Order of two Bloch levels at Γ in a tetragonal lattice with space group P4/mnc

A particle in the infinite continuum has H = −∇² + V, with

V = 0.8 C₁ − C₂ + 0.4 C₃
C₁ = cos 2z
C₂ = cos x cos 3z + cos y cos 3z
C₃ = sin 2x sin y − sin x sin 2y

The coordinates are the phases bᵢ·r of the cell's reciprocal basis, so ∇² = ∂x² + ∂y² + 0.25∂z², with energies in units of ħ²b₁²/2m. Reciprocal vectors G = (h, j, l) have integer entries, and |G|² = h² + j² + 0.25l².

At Bloch vector k = (0, 0, 0), sector A is odd under (x, y, z) → (−x + π, y + π, z + π), (y + π, x + π, −z + π) and (−y + π, −x + π, z + π). Sector B is odd under (−x + π, y + π, z + π), (−y + π, −x + π, z + π) and (x, y, −z). Bound their lowest levels, E_A and E_B, and Δ = E_B − E_A.

Bounds are rounded outwards (lower ones down, upper ones up). Percentages, and bounds on Δ for this V, come from the printed numbers.

Term by term V ≥ −(0.8×1 + 1×2 + 0.4×2) = −3.6, and subdividing the cell proves V ≥ v = −2.45.

Sector A has symmetrized waves of kinetic energy 0.25, 1, 2, …, of which twelve are needed.

function | kinetic energy t | mean square
f₁ = cos z | 0.25 | 1/2
f₂ = cos x + cos y | 1 | 1
f₃ = cos x cos 2z + cos y cos 2z | 2 | 1/2
f₄ = cos x cos y cos z | 2.25 | 1/8
f₅ = cos 3z | 2.25 | 1/2
f₆ = cos 2x cos z + cos 2y cos z | 4.25 | 1/2
f₇ = cos x cos 4z + cos y cos 4z | 5 | 1/2
f₈ = sin 2x sin y cos z − sin x sin 2y cos z | 5.25 | 1/4
f₉ = cos 5z | 6.25 | 1/2
f₁₀ = cos x cos y cos 5z | 8.25 | 1/8
f₁₁ = cos 2x cos 5z + cos 2y cos 5z | 10.25 | 1/2
f₁₂ = sin 3x sin y cos 2z − sin x sin 3y cos 2z | 11 | 1/4

C₁f₁ = (1/2) f₁ + (1/2) f₅
C₂f₁ = (1/2) f₃ + (1/2) f₇
C₃f₁ = f₈
Vf₁ = 0.4 f₁ − 0.5 f₃ + 0.4 f₅ − 0.5 f₇ + 0.4 f₈
C₁f₃ = (1/2) f₂ + (1/2) f₇
C₂f₃ = (1/2) f₁ + f₄ + (1/4) f₆ + (1/2) f₉ + f₁₀ + (1/4) f₁₁
C₃f₃ = (1/2) f₁₂
Vf₃ = −0.5 f₁ + 0.4 f₂ − f₄ − 0.25 f₆ + 0.4 f₇ − 0.5 f₉ − f₁₀ − 0.25 f₁₁ + 0.2 f₁₂

So f₁ has energy θ = 0.25 + 0.4 = 0.65, and squared couplings (after normalization) w₃ = 0.5² = 0.25, w₅ = 0.4² = 0.16, w₇ = 0.5² = 0.25 and w₈ = 0.4²/2 = 0.08. Orthogonal to f₁ and f₃, H ≥ t + v ≥ 1 − 2.45 = −1.45. So E = −1.56 is a lower bound if the Schur complement of H − E on f₁ and f₃ is nonnegative. Each other function lowers that by at most the product of its couplings over t + v − E, which leaves 1/2 × [[a, b], [b, c]], with
a = 2.21 − 0.16/1.36 − 0.25/4.11 − 0.08/4.36 ≥ 2.013
c = 3.56 − 0.32/0.11 − 0.25/1.36 − 0.0625/3.36 − 0.16/4.11 − 0.25/5.36 − 0.25/7.36 − 0.0625/9.36 − 0.02/10.11 ≥ 0.32
|b| = |−0.5 + 0.2/4.11| ≤ 0.452
As a > 0 and ac ≥ b², E_A ≥ −1.56. From above, f₁ + u f₃ has energy (0.65 − u + 2 u²)/(1 + u²), and u = 0.33 gives E_A ≤ 0.49.

Sector B starts at t = 0.25, 2, 2.25, …, of which eleven are needed.

function | t | mean square
g₁ = sin z | 0.25 | 1/2
g₂ = cos x sin 2z + cos y sin 2z | 2 | 1/2
g₃ = cos x cos y sin z | 2.25 | 1/8
g₄ = sin 3z | 2.25 | 1/2
g₅ = cos 2x sin z + cos 2y sin z | 4.25 | 1/2
g₆ = cos x sin 4z + cos y sin 4z | 5 | 1/2
g₇ = sin 2x sin y sin z − sin x sin 2y sin z | 5.25 | 1/4
g₈ = sin 5z | 6.25 | 1/2
g₉ = cos x cos y sin 5z | 8.25 | 1/8
g₁₀ = cos 2x sin 5z + cos 2y sin 5z | 10.25 | 1/2
g₁₁ = sin 3x sin y sin 2z − sin x sin 3y sin 2z | 11 | 1/4

C₁g₁ = −(1/2) g₁ + (1/2) g₄
C₂g₁ = −(1/2) g₂ + (1/2) g₆
C₃g₁ = g₇
Vg₁ = −0.4 g₁ + 0.5 g₂ + 0.4 g₄ − 0.5 g₆ + 0.4 g₇
C₁g₂ = (1/2) g₆
C₂g₂ = −(1/2) g₁ − g₃ − (1/4) g₅ + (1/2) g₈ + g₉ + (1/4) g₁₀
C₃g₂ = (1/2) g₁₁
Vg₂ = 0.5 g₁ + g₃ + 0.25 g₅ + 0.4 g₆ − 0.5 g₈ − g₉ − 0.25 g₁₀ + 0.2 g₁₁

Here θ = 0.25 − 0.4 = −0.15, and w₂ = 0.5² = 0.25, w₄ = 0.4² = 0.16, w₆ = 0.5² = 0.25 and w₇ = 0.4²/2 = 0.08. Keeping g₁ and g₂, with E = −0.715 below 2.25 − 2.45:
a = 0.565 − 0.16/0.515 − 0.25/3.265 − 0.08/3.515 ≥ 0.1549
c = 2.715 − 0.25/0.515 − 0.0625/2.515 − 0.16/3.265 − 0.25/4.515 − 0.25/6.515 − 0.0625/8.515 − 0.02/9.265 ≥ 2.0524
|b| = |0.5 + 0.2/3.265| ≤ 0.5613
As a > 0 and ac ≥ b², E_B ≥ −0.715. From above, g₁ + u g₂ has energy (−0.15 + u + 2 u²)/(1 + u²), and u = −0.22 gives E_B ≤ −0.260.

So far −1.205 ≤ Δ ≤ 1.3, which leaves the order open. Now let P project on a sector's n functions of least kinetic energy, listed above or not. Ritz's upper bound ignores the rest. Schur's lower bound keeps the couplings to them, but lowers V to −2.45 among them. Aronszajn's lowers W = V + 2.45 ≥ 0 to WP(PWP)⁻¹PW, and also bounds the second level, which Temple's inequality needs.

sector | n | Ritz (upper) | Schur | Aronszajn | Temple | (upper − best lower)/splitting | time
A | 1 | 0.65 | −1.46 | −1.46 | no bound | 426% | 4 ms
A | 3 | 0.42 | −0.75 | −0.51 | no bound | 188% | 4 ms
A | 7 | 0.140 | 0.049 | 0.058 | −0.596 | 17% | 4 ms
A | 16 | 0.092 | 0.080 | 0.080 | −0.064 | 2.4% | 5 ms
A | 36 | 0.08311 | 0.08282 | 0.08283 | 0.07601 | 0.057% | 7 ms
A | 81 | 0.08286404 | 0.08286346 | 0.08286347 | 0.08283591 | 0.00012% | 16 ms
B | 1 | −0.15 | −0.96 | −0.83 | no bound | 137% | 4 ms
B | 4 | −0.32 | −0.48 | −0.46 | −0.64 | 28% | 4 ms
B | 9 | −0.4072 | −0.4146 | −0.4141 | −0.4377 | 1.4% | 4 ms
B | 20 | −0.4117 | −0.4129 | −0.4129 | −0.4190 | 0.24% | 5 ms
B | 44 | −0.412670 | −0.412684 | −0.412684 | −0.412828 | 0.0028% | 8 ms
B | 98 | −0.41268231 | −0.41268234 | −0.41268234 | −0.41268275 | 6.1×10⁻⁶% | 20 ms

Hence −0.49554638 ≤ Δ ≤ −0.49554578, and B is lower. Among all the levels at this k (uncertified), E_A is band 3 and E_B is band 2.

First-order perturbation theory gives Δ = −0.8. Second order gives 0.65 − 0.25/1.75 − 0.16/2 − 0.25/4.75 − 0.08/5 ≈ 0.3585 for A, which is provably too high, by about 56% of |Δ|. For B it gives −0.15 − 0.25/1.75 − 0.16/2 − 0.25/4.75 − 0.08/5 ≈ −0.4415, which is provably too low, by about 5.8% of |Δ|.

By Hellmann–Feynman, ⟨C⟩ is a level's slope in that term's amplitude. The means in the converged states are uncertified, and the last column is proved.

term | mean in f₁ | in state A | in g₁ | in state B | Δ without the term
C₁ | 1/2 | −0.33 | −1/2 | −0.62 | [−0.000001, 0.000001]
C₂ | 0 | 0.74 | 0 | 0.38 | [−0.770, −0.769]
C₃ | 0 | −0.03 | 0 | −0.07 | [−0.489, −0.488]